Bounds on ground-state correlations in the Kondo lattice model on the ladder with decorated rungs at n = 7/9

Spin-½ electrons move on an infinite one-dimensional lattice with sites A, B and C in each cell. Each site i also has a localized spin ½, labelled i′. Each cell's bonds, with the far end's cell offset in brackets, are of two types:
  α (legs): A–A(1), C–C(1), with t = 1
  β (rungs): A–B, B–C, with t = 1.5
Coordination numbers are 3 for A and C, and 2 for B.

  H = −Σ_bonds t T_ij + Σ_sites J_K S_i·S_i′,

with T_ij = Σ_σ (c†_iσ c_jσ + h.c.), n_i = n_i↑ + n_i↓ and S_i the spin at i. Here J_K = −8. There are n = 7/9 electrons per site, or 7/3 per cell, and e is the ground-state energy per site. What can be proved about ⟨S(A0)·S(A0′)⟩ and ⟨n(A0)⟩ and about other local means, in any ground state averaged over the translations and point symmetries of H? Sites are named by position, so B1 is site B of cell 1.

Bounds and proved ranges are rounded outwards (lower ends down, upper ends up), and a tiny safety margin can shift even round values. Percentages and ratios come from the printed numbers.

Averaging also over spin rotations changes none of the means bounded here. The state's expectation values (moments) have the given density, and obey four more kinds of constraint. Minimizing and maximizing a mean over all symmetric moments that do so is a semidefinite program, whose dual certifies the range.

Positivity: ⟨O†O⟩ ≥ 0 for every O on one bond, and for all linear combinations of the following. Operators are taken from windows: those of radius 0 to 3, counted in bonds, around the site A0 hold 1, 4, 9 and 15 sites. The largest supplies c_i; {b_i, S_i′ c_i}. That of radius 1 supplies S_i; {n_i, n_i², S_i S_i′}; c_i c_i; c†_i c_j; c_i c_j; ñ_i c_j; S_i c_j; c†_i c_j c_j; S_i S_j. Here a pair i, j is a bond; ñ_i = n_i − 1; b_iσ = (2n_i,−σ − 1)c_iσ. Adjoints and all spin components are included, and an index may be primed. These involve 827 moments and give e ≥ −2.760.

Energy: a ground state lies below every trial state. Uncorrelated sites, filled at random so as to minimize just the on-site terms, have energy −14/9. A Fermi sea among frozen local spins in a tripled cell (a net spin of 0.22 per site, densities that differ by up to 0.41 on equivalent sites) gives e ≤ −2.471. Matrix-product states of bond dimension 16, 40 and 100 give e ≤ −2.530, −2.570 and −2.585. So the moments' energy is held below −2.585.

Stationarity: ⟨[H, O]⟩ = 0 for every number-conserving O. A search among O of low degree gave 37 independent equations with no new moments, raising the bound to −2.755. An example follows. We write S_ij = ½ c†_i σ c_j + h.c. (σ being the Pauli matrices).
O = Σ_σ c†_iσ c_jσ − h.c., with i = B0, j = A0, gives after merging equivalent terms
  −3⟨n(A0)⟩ + 3⟨n(B0)⟩ − 1.5⟨T(A0,C0)⟩ + 2⟨T(B0,A1)⟩ + 8⟨S(A0′)·S(A0,B0)⟩ − 8⟨S(B0′)·S(A0,B0)⟩ = 0.
From the best trial state's unrounded means these terms are about −2.29, 2.43, −0.46, 0.15, 0.61 and −0.44, which cancel to two decimals. Without stationarity, the moments found at the lowest and highest ⟨S(A0)·S(A0′)⟩ make it 0.09 and −1.08.

Stability: the state is a ground state of H − μN for some chemical potential μ, so ⟨O†[H − μN, O]⟩ ≥ 0. This is imposed for linear combinations of one-site operators from the window of radius 1. Since μ is unknown, they have to conserve N. For Hermitian O it is the sum rule ⟨[O, [H, O]]⟩ ≥ 0, and with d_i = n_i↑ n_i↓ and X_ij = Σ_σ (c†_iσ c_jσ + h.c.) n_i,−σ:
  O = n(A0) gives 1.5⟨T(A0,B0)⟩ + 2⟨T(A0,A1)⟩ ≥ 0;
  O = d(A0) gives 1.5⟨X(A0,B0)⟩ + 2⟨X(A0,A1)⟩ ≥ 0;
  O = Sᶻ(A0) gives (16/3)⟨S(A0)·S(A0′)⟩ + 0.375⟨T(A0,B0)⟩ + 0.5⟨T(A0,A1)⟩ ≥ 0.

The table has the proved ranges as constraints are added, and then as some are weakened again.
constraints | ⟨S(A0)·S(A0′)⟩ | ⟨n(A0)⟩ | seconds
single bonds and energy | −0.054 to 0.236 | 0.379 to 1.116 | 0.1
positivity and energy | 0.096 to 0.207 | 0.585 to 0.961 | 3
+ stationarity | 0.108 to 0.187 | 0.655 to 0.895 | 3
+ stability | 0.108 to 0.187 | 0.655 to 0.895 | 3
all four, with the mean-field ceiling −2.471 | 0.091 to 0.198 | 0.626 to 0.937 | 4
no energy ceiling | −0.001 to 0.240 | 0.368 to 1.146 | 4
no energy ceiling and no stability | −0.711 to 0.246 | 0.236 to 1.162 | 3
For ⟨S(A0)·S(A0′)⟩, stationarity narrows the range by 29%. With no ceiling it is 3.1 times as wide, and there stability cuts 75% of the range. For ⟨n(A0)⟩, stationarity narrows the range by 36%. With no ceiling it is 3.2 times as wide, and there stability cuts 16% of the range.

With all constraints, the proved ranges are these, beside uncertified values.
mean | bonds apart | proved range | best trial state | mean field
⟨n(A0)⟩ | 0 | 0.655 to 0.895 | 0.762 | 0.766
⟨n(B0)⟩ | 0 | 0.545 to 1.022 | 0.809 | 0.802
⟨d(A0)⟩ | 0 | 0.021 to 0.150 | 0.063 | 0.061
⟨d(B0)⟩ | 0 | 0.005 to 0.195 | 0.083 | 0.078
⟨T(A0,A1)⟩ | 1 | 0.259 to 0.939 | 0.569 | 0.561
⟨T(A0,B0)⟩ | 1 | 0.650 to 1.195 | 0.977 | 0.913
⟨T(A0,A2)⟩ | 2 | −0.525 to 0.627 | 0.119 | 0.138
⟨S(A0)·S(A0′)⟩ | 0 | 0.108 to 0.187 | 0.154 | 0.149
⟨S(B0)·S(B0′)⟩ | 0 | 0.089 to 0.212 | 0.154 | 0.146
⟨S(A0′)·S(A1′)⟩ | 1 | −0.469 to 0.250 | −0.107 | −0.083
⟨S(A0′)·S(B0′)⟩ | 1 | −0.632 to 0.236 | −0.197 | −0.083
⟨S(A0)·S(B0)⟩ | 1 | −0.311 to 0.039 | −0.145 | −0.124
⟨S(A0)·S(A1)⟩ | 1 | −0.278 to 0.130 | −0.064 | −0.070
⟨S(A0)·S(A2)⟩ | 2 | −0.434 to 0.250 | 0.007 | −0.044
⟨n(A0) n(A1)⟩ | 1 | 0.236 to 0.816 | 0.536 | 0.521
⟨n(A0) n(B0)⟩ | 1 | 0.299 to 0.668 | 0.495 | 0.493

The sign of the spin correlation is ferromagnetic for ⟨S(A0)·S(A0′)⟩ and ⟨S(B0)·S(B0′)⟩, and left open for ⟨S(A0′)·S(A1′)⟩, ⟨S(A0′)·S(B0′)⟩, ⟨S(A0)·S(B0)⟩, ⟨S(A0)·S(A1)⟩ and ⟨S(A0)·S(A2)⟩. The ranges exclude none of the mean-field values. The energy itself is known to 17% of the 1.029 gained over the uncorrelated sites: −2.755 ≤ e ≤ −2.585.